Frustrating spins 1 on a 7-site fragment of the triangular lattice

All 7 sites have spin s = 1. H = Σ J Sᵢ·Sⱼ over 8 bonds:
J = 1 on 1–4, 2–3, 2–4, 4–5, 4–6, 6–7
J = x on 1–2, 5–6
As x rises from 0, bound the first point x* at which the ground state's total spin changes.

Bounds are rounded outwards (lower ones down, upper ones up), and the intercepts and slopes of the states' lines are rounded up. Percentages come from the printed bounds.

Write H = A + xB. For x ≤ 0, Lieb–Mattis applies to the sublattices {1,2,5,6} and {3,4,7}, of spins 4×1 = 4 and 3×1 = 3, so S = 1. Let E be the lowest energy with S = 1, and F that of the other 7 sectors. Certified diagonalization (<0.1 s) gives, at x = 0:
S | multiplets | energy ≥ | slope ⟨B⟩ ≤
0 | 36 | −7.248 | 0.861
1 | 91 | −8.177 | 1.589
2 | 105 | −7.592 | 1.504
3 | 84 | −6.696 | 1.484
4 | 49 | −5.148 | 1.701
The 3 sectors left out have energy ≥ −3.238.

Split B into solvable pieces:
  S₁·S₂ ≥ −1×(1 + 1) = −2; likewise S₅·S₆
So B ≥ −2×2 = −4. By Weyl, F ≥ −7.592 − 4x while E's state at x = 0 gives E ≤ −8.176 + 1.589x, so x* ≥ 0.584/5.589 ≥ 0.104.

E and F are concave, so they lie above their chords and below their states' lines ⟨A⟩ + x⟨B⟩. The spin holds while one of E's lines is under F's chords, and has changed once one of F's lines is under E's chords. A coarse scan first finds the spin changed at x = 1.5, so start there.
x = 1.5: E ≥ −8.802 with line −5.102 − 2.465x, and F ≥ −8.852 (S = 0) with line −5.101 − 2.5x.
  −8.176 + 1.589x minus F's chord is −0.584 at 0 and 3.0595 at 1.5, so x* ≥ 1.5×0.584/3.6435 ≥ 0.24.
  −5.101 − 2.5x minus E's chord is 3.076 at 0 and −0.049 at 1.5, so x* ≤ 1.5×3.076/3.125 ≤ 1.48.
x = 1: E ≥ −7.764 with line −6.279 − 1.483x, and F ≥ −7.749 (S = 0) with line −5.933 − 1.814x.
  −8.176 + 1.589x minus F's chord is −0.584 at 0 and 1.162 at 1, so x* ≥ 1×0.584/1.746 ≥ 0.33.
  −5.101 − 2.5x minus E's chord is 0.163 at 1 and −0.049 at 1.5, so x* ≤ 1 + 0.5×0.163/0.212 ≤ 1.39.
x = 0.5: E ≥ −7.562 with line −7.889 + 0.658x, and F ≥ −7.158 (S = 0) with line −6.908 − 0.497x.
  [0, 0.5] is safe: at worst, where two of E's lines meet at 0.287/0.931, −7.686 < −7.325.
  −7.889 + 0.658x minus F's chord is −0.402 at 0.5 and 0.518 at 1, so x* ≥ 0.5 + 0.5×0.402/0.92 ≥ 0.71.
x = 0.9: E ≥ −7.635 with line −6.652 − 1.091x, and F ≥ −7.579 (S = 0) with line −6.147 − 1.589x.
  [0.5, 0.9] is safe: at worst, where two of E's lines meet at 1.237/1.749, −7.423 < −7.377.
  [0.9, 1] is safe: at worst, at 1, −7.762 < −7.749.
  −6.279 − 1.483x minus F's chord is −0.013 at 1 and 0.3485 at 1.5, so x* ≥ 1 + 0.5×0.013/0.3615 ≥ 1.01.
x = 1.2: E ≥ −8.1199 with line −5.6854 − 2.0286x, and F ≥ −8.1486 (S = 0) with line −5.554 − 2.162x.
  −6.279 − 1.483x minus F's chord is −0.013 at 1 and 0.09 at 1.2, so x* ≥ 1 + 0.2×0.013/0.103 ≥ 1.02.
  −5.554 − 2.162x minus E's chord is 0.048 at 1 and −0.0285 at 1.2, so x* ≤ 1 + 0.2×0.048/0.0765 ≤ 1.13.
x = 1.1: E ≥ −7.9282 with line −5.9551 − 1.7936x, and F ≥ −7.94 (S = 0) with line −5.7346 − 2.0047x.
  −6.279 − 1.483x minus F's chord is −0.013 at 1 and 0.0297 at 1.1, so x* ≥ 1 + 0.1×0.013/0.0427 ≥ 1.030.
  −5.7346 − 2.0047x minus E's chord is 0.0247 at 1 and −0.01157 at 1.1, so x* ≤ 1 + 0.1×0.0247/0.03627 ≤ 1.069.
x = 1.05: E ≥ −7.8421 with line −6.1105 − 1.6489x, and F ≥ −7.842 (S = 0) with line −5.8319 − 1.9142x.
  −6.1105 − 1.6489x minus F's chord is −0.0104 at 1 and 0.000155 at 1.05, so x* ≥ 1 + 0.05×0.0104/0.010555 ≥ 1.0492.
  −5.8319 − 1.9142x minus E's chord is 0.00029 at 1.05 and −0.00932 at 1.1, so x* ≤ 1.05 + 0.05×0.00029/0.00961 ≤ 1.0516.

So 1.0492 ≤ x* ≤ 1.0516. The width is 0.23% of the lower end, and Weyl's bound reached 9.9% of that end. To first order in x, S = 0 would cross at (−7.248 + 8.177)/(1.589 − 0.861) ≈ 1.28. Classical spins start to cant near 0.500. Further diagonalization finds a ground state with S = 0 at x = 1.06, 1.5, 2 and 3; S = 1 at x = 5 and 10.